Partition function of an Ising antiferromagnet on a small-world ring

Spins σ = ±1 on sites a to k have H = −ΣJσσ′ over 16 bonds.
J = −1: ab, ac, ae, ai, ak, bc, cd, cj, de, ef, fg, fh, gh, hi, ij, jk
Bound ln Z at kT = 2.

Bounds are rounded outwards (lower ones down, upper ones up), and the gaps between them come from the printed numbers.

As a trial state, keep only the tree ai, ak, bc, cd, cj, de, ef, gh, hi, jk. Correlations multiply along it, with t = tanh(1/2) = 0.4621, so the other bonds' J⟨σσ⟩ are: ab via kjc, −t⁴; ac via kj, t³; ae via kjcd, t⁵; fg via edcjkaih, t⁹; fh via edcjkai, −t⁸; ij via ak, t³. Gibbs–Bogoliubov adds (2t³ − t⁴ + t⁵ − t⁸ + t⁹)/T to 11 ln 2 + 10 ln cosh(1/2), so ln Z ≥ 8.911. Retuning the tree's correlations gives 8.990, with jk moving most, to −0.75.

If a random tree contains each bond with probability ρ, then H is the mean of tree models with couplings J/ρ, and convexity bounds ln Z from above. With the two trees
ab, ac, ae, ak, de, ef, fh, gh, ij, jk
ae, ai, ak, bc, cd, cj, fg, gh, hi, ij
equally likely, ln Z ≤ 11 ln 2 + 6 ln cosh(1) + 4 ln cosh(1/2) ≤ 10.708. Over all 1,331 spanning trees, ρ is the effective resistance: it runs from about 0.43 on ac to about 0.75 on ef. The unrounded values give 10.560.

Any n sites can hold Σρ ≤ n − 1, and within that limit the best ρ evens out |J|/ρ. The densest part is the whole graph, with Σ|J| = 16 for ten tree bonds. So ln Z ≤ 11 ln 2 + 10 ln cosh(4/5) ≤ 10.533, whatever the signs.

Splitting Z by the relative signs of some spins merges them into one, which feels the sum of their fields. Each line bounds one branch's ln Z with its own best ρ, after any constant ΣJσσ′/T among the merged spins.
a = b: field −2c − e − i − k; −1/2 + 10 ln 2 + ln cosh(1) + 3 ln cosh(5/6) + 5 ln cosh(4/5) ≤ 9.2587
a = −b: field −e − i − k; 1/2 + 10 ln 2 + 2 ln cosh(3/4) + 7 ln cosh(5/7) ≤ 9.5998
a = b = j: field −3c − e − 2i − 2k; −1/2 + 9 ln 2 + ln cosh(3/2) + 2 ln cosh(1) + 5 ln cosh(4/5) ≤ 8.9151
a = b = −j: field −c − e; −1/2 + 9 ln 2 + 2 ln cosh(3/4) + 3 ln cosh(2/3) + 2 ln cosh(1/2) ≤ 7.1176
a = −b = j: field −c − e − 2i − 2k; 1/2 + 9 ln 2 + 2 ln cosh(1) + 6 ln cosh(3/4) ≤ 9.1555
a = −b = −j: field c − e; 1/2 + 9 ln 2 + 2 ln cosh(3/4) + 3 ln cosh(2/3) + 2 ln cosh(1/2) ≤ 8.1176
a = b = j = d: field −4c − 2e − 2i − 2k; −1/2 + 8 ln 2 + ln cosh(2) + 3 ln cosh(1) + 3 ln cosh(5/6) ≤ 8.612
a = b = j = −d: field −2c − 2i − 2k; −1/2 + 8 ln 2 + 3 ln cosh(1) + 2 ln cosh(3/4) + 2 ln cosh(1/2) ≤ 7.104
a = b = −j = d: field −2c − 2e; −1/2 + 8 ln 2 + 2 ln cosh(1) + 2 ln cosh(3/4) + 2 ln cosh(1/2) ≤ 6.670
a = b = −j = −d: field 0; −1/2 + 8 ln 2 + 2 ln cosh(3/4) + 2 ln cosh(1/2) ≤ 5.802
a = −b = j = d: field −2c − 2e − 2i − 2k; 1/2 + 8 ln 2 + 4 ln cosh(1) + 3 ln cosh(5/6) ≤ 8.720
a = −b = j = −d: field −2i − 2k; 1/2 + 8 ln 2 + 2 ln cosh(1) + 2 ln cosh(3/4) + 2 ln cosh(1/2) ≤ 7.670
a = −b = −j = d: field −2e; 1/2 + 8 ln 2 + ln cosh(1) + 2 ln cosh(3/4) + 2 ln cosh(1/2) ≤ 7.236
a = −b = −j = −d: field 2c; 1/2 + 8 ln 2 + ln cosh(1) + 2 ln cosh(3/4) + 2 ln cosh(1/2) ≤ 7.236
The table sums Z over these branches and those of further splits, giving each its own retuned tree for the lower bound. The spins are picked greedily for the upper bound, in an untimed search. Gaps are relative to ln Z − 11 ln 2, which by enumeration is 1.832.
spins merged | ln Z ≥ | ln Z ≤ | gap | time
ab | 9.145 | 10.137 | 54% | 0.09 s
abj | 9.255 | 9.976 | 39% | 0.1 s
abjd | 9.343 | 9.846 | 27% | 0.3 s
abjdc | 9.343 | 9.846 | 27% | 0.4 s
abjdck | 9.343 | 9.846 | 27% | 0.7 s
abjdcki | 9.342 | 9.869 | 29% | 1 s
abjdckif | 9.430 | 9.655 | 12% | 1 s

Of two rings of 3 bonds, all are frustrated; of four rings of 4 bonds, none is frustrated. Enumeration gives the levels −12 (×4), −10 (×16), −8 (×48), −6 (×136), … and ln Z = 9.457. Bethe's choice ρ = 1 gives 9.546. At other temperatures, without branching, ln Z is bounded as follows.
T | tree ≥ | exact | reweighted ≤
8 | 7.70 | 7.75 | 7.83
4 | 7.94 | 8.10 | 8.41
1 | 13.76 | 14.01 | 17.10
1/2 | 25.42 | 25.46 | 32.71